Weighted cluster bounds for the attractive Hubbard model on a chain with four-rings and six sites per cell at n = 2/3

Spin-½ electrons move on an infinite one-dimensional lattice with sites A, B, C, D, E and F in each cell. Each cell's bonds, with the far end's cell offset in brackets, are of three types:
  α: A–B, A–C, D–F, E–F
  β: B–D, B–E, C–D, C–E
  γ: F–A(1)
Each site has three bonds.

  H = −Σ_bonds t T_ij + Σ_sites U d_i,

with T_ij = Σ_σ (c†_iσ c_jσ + h.c.), n_i = n_i↑ + n_i↓ and d_i = n_i↑ n_i↓. Here t = 1 and U = −3. There are n = 2/3 electrons per site, or 4 per cell, and e is the ground-state energy per site. How well do clusters of 2 to 8 sites, and stars, bound e from below?

Bounds are rounded outwards (lower ones down, upper ones up), and levels are rounded down unless marked “about”; a tiny safety margin can shift even round values. Unless stated otherwise, gaps and percentages come from the printed numbers.

Single bonds. Sharing each site's terms equally among its bonds writes H − μ Σ n_i, with μ = −3.8, as a sum of two-site operators h.
  α, 4 per cell (1 = A, 2 = B): h = −T_12 − (d_1 + d_2) + (19/15)(n_1 + n_2). With N = 0 to 4 electrons the lowest levels are 0, 4/15, 61/30 − 0.5√17 ≥ −0.0283, 1.8 and 46/15.
  β, 4 per cell (1 = B, 2 = D): the same h as α.
  γ, 1 per cell (1 = F, 2 = A): the same h as α.
A cell has ⟨Σ n_i⟩ = 4, so e ≥ [4 × (−0.0283) + 4 × (−0.0283) − 0.0283 − 3.8 × 4]/6 ≥ −2.5758.

Stars. Give each site its own terms, with μ = −1.8, and half of each of its bonds. Its neighbours then enter through a single orbital 2, with hopping ½√(Σt²).
  A and F: Σt² = 3 × 1², so h = −√0.75 T_12 − 3 d_1 + 1.8 n_1, with lowest levels 0, 0.9 − 0.2√39 ≥ −0.3490, −0.8906, 1.2 − 0.1√111 ≥ 0.1464 and 0.6 for N = 0 to 4.
  B, C, D and E: Σt² = 3 × 1², so h = −√0.75 T_12 − 3 d_1 + 1.8 n_1, with lowest levels 0, 0.9 − 0.2√39 ≥ −0.3490, −0.8906, 1.2 − 0.1√111 ≥ 0.1464 and 0.6 for N = 0 to 4.
So e ≥ [2 × (−0.8906) + 4 × (−0.8906) − 1.8 × 4]/6 = −2.0906.

Upper bounds come from trial states. Uncorrelated sites, filled at random so as to minimize just the on-site terms, have energy −1. A BCS state (on-site pair amplitudes up to 0.29) gives e ≤ −1.6893. Matrix-product states of bond dimension 16, 40 and 100 give e ≤ −1.7288, −1.7409 and −1.7422. A gap is the distance from a lower bound to −1.7422, relative to the energy −1 + 1.7422 = 0.7422 gained over the uncorrelated sites.

Anderson's clusters. Averaging a ground state over the lattice's symmetries keeps its energy and gives equivalent terms equal means. The equivalent sites are A ~ F and B ~ C ~ D ~ E. So if a cluster operator h has the same total coefficient, for each type of term, as one cell of H − μ Σ n_i, then 6e − 4μ = ⟨h⟩, which is at least the lowest level λ of h over all sectors of particle number and Sᶻ. Each bound has its own best μ, and a cluster's means refer to a mixture of the lowest states of h with the right density. Several clusters (I, II, …) may share h, and then their λ add. In equal sharing, each of them counts once for every symmetric copy that it has per cell. The table gives the lower bound on e when each total is shared equally, and when the shares are optimized. Sites are named by position, so B1 is site B of cell 1.
row | sites | shape | bonds | largest sector | equal weights | optimized | gap | seconds
(a) | A0 B0 D0; D0 F0 A1 | path; path | 1α 1β; 1α 1γ | 9 | −2.5644 | −2.4155 | 91% | 0.1
(b) | B0 D0 F0 A1 | path | 1α 1β 1γ | 36 | −2.4561 | −2.2975 | 75% | 0.1
(c) | B0 D0 E0 F0 A1 | 4-ring, one dangling site | 2α 2β 1γ | 100 | −2.0221 | −1.9643 | 30% | 0.2
(d) | B0 C0 D0 E0 F0 A1 | three 4-rings, one dangling site | 2α 4β 1γ | 400 | −1.9117 | −1.8573 | 16% | 0.3
(e) | A0 B0 C0 D0 E0 F0 A1 | five 4-rings, one dangling site | 4α 4β 1γ | 1225 | −1.8370 | −1.7979 | 7.5% | 1
(f) | F0 A1 B1 C1 D1 E1 F1 A2 | five 4-rings, two dangling sites | 4α 4β 2γ | 4900 | −1.8139 | −1.7850 | 5.8% | 4
Optimized, (e) with 7 sites beats every equal-weight row.

Number the sites as listed, from 1. Row (a) has bonds α 12, β 23 in I and α 12, γ 23 in II. Its optimized weights, at μ = −2.92, round to
  h on I = −3.58 T_12 − 4 T_23 − 2.76 d_1 − 10.23 d_2 − 2.07 d_3 + 2.52 n_1 + 9.01 n_2 + 2.53 n_3.
  h on II = −0.42 T_12 − T_23 − 2.11 d_2 − 1.13 d_3 + 0.3 d_1 + 2.06 n_2 + 1.26 n_3 + 0.14 n_1.
With 0, 1, 2, … electrons the lowest levels are about 0.00, −0.50, −2.817, −1.03, −0.56, 8.17, 13.06 on I; 0.000, 0.001, 0.004, 0.31, 0.75, 2.82, 3.98 on II. The proved minima give e ≥ [−2.8166 − 0.0001 − 2.92 × 4]/6 ≥ −2.4162. A separate certificate, not shown, has less rounded coefficients, and its own minima over all particle numbers give −2.4155.

Row (c) has bonds α 24 34, β 12 13, γ 45. Its optimized weights, at μ = −1.84, round to
  h = −4(T_24 + T_34)/2 − 4(T_12 + T_13)/2 − T_45 − 6.33 d_4 + 0.33 d_5 − 4.86 d_1 − 7.14(d_2 + d_3)/2 + 3.49 n_4 + 0.19 n_5 + 3.28 n_1 + 4.08(n_2 + n_3)/2.
The levels are about 0.00, −1.48, −4.429, −4.429, −4.424, −4.15, −4.05, −2.83, −2.02, 1.79, 4.08. The proved minimum gives e ≥ [−4.4292 − 1.84 × 4]/6 ≥ −1.9649. A separate certificate with less rounded coefficients gives −1.9643.

Row (d) has bonds α 35 45, β 13 14 23 24, γ 56. Its optimized weights, at μ = −1.59, round to
  h = −4(T_35 + T_45)/2 − 4(T_13 + T_14 + T_23 + T_24)/4 − T_56 − 5.96 d_5 − 0.04 d_6 − 2.67(d_1 + d_2)/2 − 9.33(d_3 + d_4)/2 + 3.09 n_5 + 0.09 n_6 + 1.54(n_1 + n_2)/2 + 4.82(n_3 + n_4)/2.
The levels are about 0.00, −1.45, −4.23, −4.41, −4.783, −4.40, −4.73, −4.24, −4.43, −3.87, −3.52, −0.55, 1.08. The proved minimum gives e ≥ [−4.7833 − 1.59 × 4]/6 ≥ −1.8573.

Row (f) has bonds α 23 24 57 67, β 35 36 45 46, γ 12 78. In its certificate, at μ = −1.56, h is the sum over rows of the coefficient times the average of the operators.
operators | equal share | mean at equal shares (uncertified) | optimized coefficient, rounded
d_i on A and F, total −6:
  d_1, d_8 | 1/2 | 0.32 | −0.28
  d_2, d_7 | 1/2 | 0.35 | −5.72
n_i on A and F, total 3.12:
  n_1, n_8 | 1/2 | 0.78 | 0.15
  n_2, n_7 | 1/2 | 1.05 | 2.97
The terms that leave no choice add −4(T_23 + T_24 + T_57 + T_67)/4 − 4(T_35 + T_36 + T_45 + T_46)/4 − (T_12 + T_78)/2 − 12(d_3 + d_4 + d_5 + d_6)/4 + 6.24(n_3 + n_4 + n_5 + n_6)/4.
The levels are about 0.00, −1.23, −3.24, −3.51, −4.25, −4.30, −4.470, −4.30, −4.478, −4.26, −4.27, −4.03, −3.95, −3.07, −2.75, −0.63, 0.72. The proved minimum gives e ≥ [−4.4776 − 1.56 × 4]/6 ≥ −1.7863. A separate certificate with less rounded coefficients gives −1.7850. Equal weights let ⟨n_2⟩ exceed ⟨n_1⟩ by 0.27, and the optimum brings both to about 1.00.

Reweighting (f) gains 0.0289, or 40% of its gap at equal weights. By the unrounded bounds of separate runs, reweighting only n_i gives 6% of that gain and only d_i gives under 1%.

The gap 0.0428 of (f) splits among the terms of H by the difference of their uncertified means:
term | coefficient per site | mean in the bound | in the best trial state | part of the gap
T_ij on α bonds | −2/3 | 0.8214 | 0.7789 | 0.0283
T_ij on β bonds | −2/3 | 0.6353 | 0.6412 | −0.0039
T_ij on γ bonds | −1/6 | 1.2647 | 1.0369 | 0.0380
d_i on A and F | −1 | 0.3419 | 0.3266 | 0.0153
d_i on B, C, D and E | −2 | 0.1306 | 0.1480 | −0.0348
These approximate parts add up to 0.0429.

Result: −1.7850 ≤ e ≤ −1.7422, a gap of 5.8%. The lower bound comes from the separate certificate for row (f). The best mean-field energy found, −1.6893, is too high by 0.0529 to 0.0957.